Local energies of the spin-1 XYZ chain with a field along z

Each site n ∈ ℤ has a spin Sₙ of length 1 (ħ = 1), and

H = Σₙ [−SˣₙSˣₙ₊₁ − 0.25 SʸₙSʸₙ₊₁ − 1.5 SᶻₙSᶻₙ₊₁ − Sᶻₙ].

Bound the ground-state energy per site, e, by Barta's inequality with Jastrow functions.

Bounds are rounded outwards (lower ones down, upper ones and ⟨H⟩ up), but a fraction's decimal after ≈ is rounded to the nearest. Gaps come from the printed bounds.

No off-diagonal element in the z basis is positive. The ground state is then nonnegative, so for any ψ > 0, e is an average of the local energy Hψ/ψ per site over configurations, and at least its minimum. For spins of length s and z component m, put ψ = φ Π √binomial(2s, s + m). A step from m to m ± 1 then contributes s ∓ m in place of a square root. In patterns, +, 0 and − are m = 1, 0 and −1.

For φ = 1 the local energy is −3.25 on the repeated pattern +, −1 on 0, −1.25 on −, −1.5 on +0, −25/12 on ++0 and −2.375 on +++0, and a search of all patterns finds nothing lower than −3.25.

For φ = Πₙ u^(Sᶻₙ) v^((Sᶻₙ)²), lowering Sᶻₙ and lowering Sᶻₙ₊₁ multiplies φ by u⁻² v^(−2Sᶻₙ − 2Sᶻₙ₊₁ + 2); lowering Sᶻₙ and raising Sᶻₙ₊₁, by v^(−2Sᶻₙ + 2Sᶻₙ₊₁ + 2) (with the values before the move).

pattern | local energy | at u = 2, v = 4/3
+ | −2.5 − 0.75u⁻²v⁻² | −2.6055
0 | −0.1875(u⁻²v² + u²v²) − 0.625v² | −2.5278
− | −0.5 − 0.75u²v⁻² | −2.1875
+0 | −1.125 − 0.375u⁻² | −1.2188

Each piece of the local energy depends on at most two consecutive spins, so a configuration is a path through overlapping words, and the lowest is a cycle. The table shows a few, including the lowest from a search of them all, the pattern +, so e ≥ −667/256 ≈ −2.6055. In units of 1/2304, the pieces that depend on a word's last spin and on none later add up to −6003 on ++, −1656 on +0, 4140 on +−, −3960 on 0+, −5824 on 00, −2592 on 0−, −468 on −+, −4896 on −0, −5040 on −−. Each is at least −6003.

For φ = Πₙ u^(Sᶻₙ) v^((Sᶻₙ)²) w^(SᶻₙSᶻₙ₊₁), lowering Sᶻₙ and lowering Sᶻₙ₊₁ multiplies φ by u⁻² v^(−2Sᶻₙ − 2Sᶻₙ₊₁ + 2) w^(−Sᶻₙ₋₁ − Sᶻₙ − Sᶻₙ₊₁ − Sᶻₙ₊₂ + 1); lowering Sᶻₙ and raising Sᶻₙ₊₁, by v^(−2Sᶻₙ + 2Sᶻₙ₊₁ + 2) w^(−Sᶻₙ₋₁ + Sᶻₙ − Sᶻₙ₊₁ + Sᶻₙ₊₂ − 1).

pattern | local energy | at u = 7/3, v = 9/8, w = 3/2
+ | −2.5 − 0.75u⁻²v⁻²w⁻³ | −2.53225
0 | −0.1875(u⁻²v²w + u²v²w) − 0.625v²w⁻¹ | −2.5307
− | −0.5 − 0.75u²v⁻²w⁻³ | −1.4560
+0 | −0.5 − 0.375u⁻²w⁻¹ − 0.625w | −1.4834
+− | 1.5 − 1.25v⁻²w³ | −1.8333
+00 | −0.75 − 0.25u⁻² − 0.0625(u⁻²v²w⁻¹ + u²v²w³) − (5/24)v²w⁻¹ | −2.4349
+0−+−0 | 7/24 − 0.125(u⁻²w + u²w²) − (5/12)v⁻²w² − (5/24)w⁻¹ | −2.1537

With words of four spins, the search finds no cycle below the pattern +, so e ≥ −2.5323.

A matrix-product state of bond dimension 16 gives e ≤ −2.52309. Each row below optimizes one factor for every product of z components of its type. The factors printed above were simplified, so a row of the same type can do better. A gap is the distance to −2.52309 as a fraction of |e| ≈ 2.52309.

products | factors | e ≥ | gap | some lowest patterns | ⟨H⟩ in ψ | time
one site | 2 | −2.596 | 2.9% | +, 0, − | −1.987 | 0.01 s
pairs, distance ≤ 1 | 3 | −2.5298 | 0.27% | +, +−, +00 | −2.406 | 0.02 s
pairs, distance ≤ 2 | 4 | −2.5274 | 0.17% | +, +−, +00 | −2.419 | 0.02 s
pairs, distance ≤ 3 | 5 | −2.5272 | 0.16% | +, +−, ++00 | −2.420 | 0.09 s
pairs, distance ≤ 4 | 6 | −2.5271 | 0.16% | +, +−, ++00 | not computed | 0.5 s
degree ≤ 4, distance ≤ 2 | 14 | −2.5245 | 0.056% | +, 0, +0 | −2.475 | 0.09 s
degree ≤ 4, distance ≤ 3 | 27 | −2.52370 | 0.024% | +, 0, +0 | −2.492 | 0.7 s

So local energies and that state give −2.52370 ≤ e ≤ −2.52309. The lower bound comes from the optimized factors of the row “degree ≤ 4, distance ≤ 3”, by a separate certificate that is not printed. For comparison, locally translation-invariant density matrices on four spins give e ≥ −2.52399 (0.06 s), a gap of 0.00090, which is 1.5 times wider than the 0.00061 of local energies.